Contact forces on a line: energy bounds for ABC with masses 3 : 2 : 3

Particles on a continuous line, at zero total momentum, have H = Σpᵢ²/2mᵢ − Σgᵢⱼ δ(xᵢ − xⱼ), with ħ = 1, masses m_A = 3, m_B = 2 and m_C = 3, and couplings g_AC = 4, g_BC = 4 and g_AB = 1, 2 or 5. Bound the bottom E of the spectrum of ABC, and test its stability.

Bounds given as decimals are rounded outwards (lower ones down, upper ones up), and decimal values of ε down. Percentages come from the printed numbers.

Pairs. If the kinetic energy is shared out as Σaᵢⱼpᵢⱼ², with pᵢⱼ conjugate to xᵢ − xⱼ, each attractive pair contributes at least −g²/4a. With μ the reduced mass, the naive a = 1/(4μ) drops the pairs' overall motion, and Hall and Post's a = (mᵢ + mⱼ)/(2μΣm) does not. Their optimized version also mixes spectators' momenta into each pᵢⱼ (particles are numbered alphabetically). Percentages are gaps to the best upper bound, relative to its size.
For g_AB = 1, the attractive pairs AB, AC and BC get a = (5/24, 1/6, 5/24) and E ≥ −6/5 − 24 − 96/5 = −222/5 (72%), or a = (25/96, 1/4, 25/96) and E ≥ −24/25 − 16 − 384/25 = −808/25 (25%). With p₁₂ = (p₁ − p₂)/2 + (5/44)p₃, p₁₃ = (p₁ − p₃)/2 − (2/13)p₂ and p₂₃ = (p₂ − p₃)/2 − (1/4)p₁, the shares can be a = (0.09534, 0.2975, 0.3451), rounded down, and E ≥ −27.66 (7.0%).
For g_AB = 2, the attractive pairs AB, AC and BC get a = (5/24, 1/6, 5/24) and E ≥ −24/5 − 24 − 96/5 = −48 (59%), or a = (25/96, 1/4, 25/96) and E ≥ −96/25 − 16 − 384/25 = −176/5 (17%). With p₁₂ = (p₁ − p₂)/2 + (1/10)p₃, p₁₃ = (p₁ − p₃)/2 − (1/10)p₂ and p₂₃ = (p₂ − p₃)/2 − (5/26)p₁, the shares can be a = (0.1673, 0.2770, 0.3120), rounded down, and E ≥ −33.24 (10%).
For g_AB = 5, the attractive pairs AB, AC and BC get a = (5/24, 1/6, 5/24) and E ≥ −30 − 24 − 96/5 = −366/5 (50%), or a = (25/96, 1/4, 25/96) and E ≥ −24 − 16 − 384/25 = −1384/25 (14%). With p₁₂ = (p₁ − p₂)/2 + (1/12)p₃, p₁₃ = (p₁ − p₃)/2 + (1/22)p₂ and p₂₃ = (p₂ − p₃)/2 − (1/26)p₁, the shares can be a = (0.29766, 0.22898, 0.24724), rounded down, and E ≥ −54.65 (12%).

Orderings. Cut space into the orderings of the particles, and split each contact's g into shares y and y′ for the two orderings that meet there. In one ordering, give the particles numbers u that step up by y from left to right. Completing the squares |∂ᵢΨ + 2mᵢuᵢΨ|², with Σmu shifted to 0, absorbs those shares and leaves the energy ε = −2[Σmu² − (Σmu)²/Σm], so E ≥ min ε. One choice is y = g/2. Another is Barta's, 2mᵢuᵢ = −∂ᵢ ln ψ for ψ = exp(−Σκᵢⱼ|xᵢ − xⱼ|) with κ = μg, and then ε is ψ's local energy. Mirror images are counted together.
For g_AB = 1, κ = 6/5 (AB), 6 (AC) and 24/5 (BC).
ordering | ε for y = g/2 | 2mu from ψ | its ε
ABC | −327/16 | −36/5, −18/5, 54/5 | −783/25
ACB | −39 | −36/5, 6/5, 6 | −447/25
BAC | −75/4 | −6, −24/5, 54/5 | −807/25
Halving is limited by ACB, where u = (0, 2, 4) and E ≥ −2[44 − 14²/8] = −39 (51%). Barta's choice is limited by BAC, and gives E ≥ −807/25 (25%).
For g_AB = 2, κ = 12/5 (AB), 6 (AC) and 24/5 (BC).
ordering | ε for y = g/2 | 2mu from ψ | its ε
ABC | −111/4 | −42/5, −12/5, 54/5 | −816/25
ACB | −39 | −42/5, 6/5, 36/5 | −624/25
BAC | −24 | −36/5, −18/5, 54/5 | −864/25
Halving is limited by ACB, where u = (0, 2, 4) and E ≥ −2[44 − 14²/8] = −39 (29%). Barta's choice is limited by BAC, and gives E ≥ −864/25 (14%).
For g_AB = 5, κ = 6 (AB), 6 (AC) and 24/5 (BC).
ordering | ε for y = g/2 | 2mu from ψ | its ε
ABC | −975/16 | −12, 6/5, 54/5 | −219/5
ACB | −39 | −12, 6/5, 54/5 | −267/5
BAC | −195/4 | −54/5, 0, 54/5 | −243/5
Halving is limited by ABC, where u = (0, 5/2, 9/2) and E ≥ −2[293/4 − (37/2)²/8] = −975/16 (25%). Barta's choice is limited by ACB, and gives E ≥ −267/5 (9.8%).

Best shares. Maximizing min ε, with y + y′ ≥ g at each contact, is a convex problem, whose solution is rounded here. The last column compares its multipliers with the orderings' probabilities in the best one-term trial state shown below, each rounded so that they add up to 1. For g_AB = 1:
ordering | y | ε | probability
ABC | 0.33, 2.43 | −26.17 | 0.280 / 0.266
ACB | 1.69, 1.57 | −26.07 | 0.379 / 0.415
BAC | 0.67, 2.31 | −26.01 | 0.341 / 0.319
So E ≥ −26.17, and with six decimals in y, E ≥ −26.07 (0.81%, 0.06 s).
For g_AB = 2:
ordering | y | ε | probability
ABC | 0.841, 2.256 | −30.28 | 0.284 / 0.284
ACB | 1.778, 1.744 | −30.29 | 0.373 / 0.383
BAC | 1.159, 2.222 | −30.28 | 0.343 / 0.333
So E ≥ −30.29, and with six decimals in y, E ≥ −30.277 (0.23%, 0.01 s).
For g_AB = 5:
ordering | y | ε | probability
ABC | 2.369, 1.643 | −48.69 | 0.303 / 0.322
ACB | 2.128, 2.357 | −48.70 | 0.340 / 0.321
BAC | 2.631, 1.872 | −48.69 | 0.357 / 0.357
So E ≥ −48.70, and with six decimals in y, E ≥ −48.688 (0.080%, 0.02 s).

Upper bounds. The state exp(−Σ c × gap between neighbours) is continuous if each rate c depends only on the two groups that the gap separates, and an ordering then has weight Π1/c, as does its mirror image.
For g_AB = 1, ψ has c = 36/5 (A|BC), 6 (B|AC) and 54/5 (C|AB), and the weighted mean of its ε gives E ≤ −639/25. Rates (7.7, 6.4, 10) give −25.74, and a sum of six such terms gives −25.86 (1.7 s).
For g_AB = 2, ψ has c = 42/5 (A|BC), 36/5 (B|AC) and 54/5 (C|AB), and the weighted mean of its ε gives E ≤ −1656/55. Rates (8.7, 7.4, 10) give −30.112, and a sum of six such terms gives −30.209 (0.6 s).
For g_AB = 5, ψ has c = 12 (A|BC), 54/5 (B|AC) and 54/5 (C|AB), and the weighted mean of its ε gives E ≤ −243/5. A sum of six such terms gives −48.649 (0.2 s).

Result. The same method bounds the fragments, whose energies are the break-up thresholds. For g_AB = 1, −26.07 ≤ E ≤ −25.86. The thresholds obey E(AC) ≥ −12, E(BC) ≥ −48/5 and E(AB) ≥ −3/5, so ABC is stable by at least 13. For g_AB = 2, −30.277 ≤ E ≤ −30.209. The thresholds obey E(AC) ≥ −12, E(BC) ≥ −48/5 and E(AB) ≥ −12/5, so ABC is stable by at least 18. For g_AB = 5, −48.688 ≤ E ≤ −48.649. The thresholds obey E(AB) ≥ −15, E(AC) ≥ −12 and E(BC) ≥ −48/5, so ABC is stable by at least 33.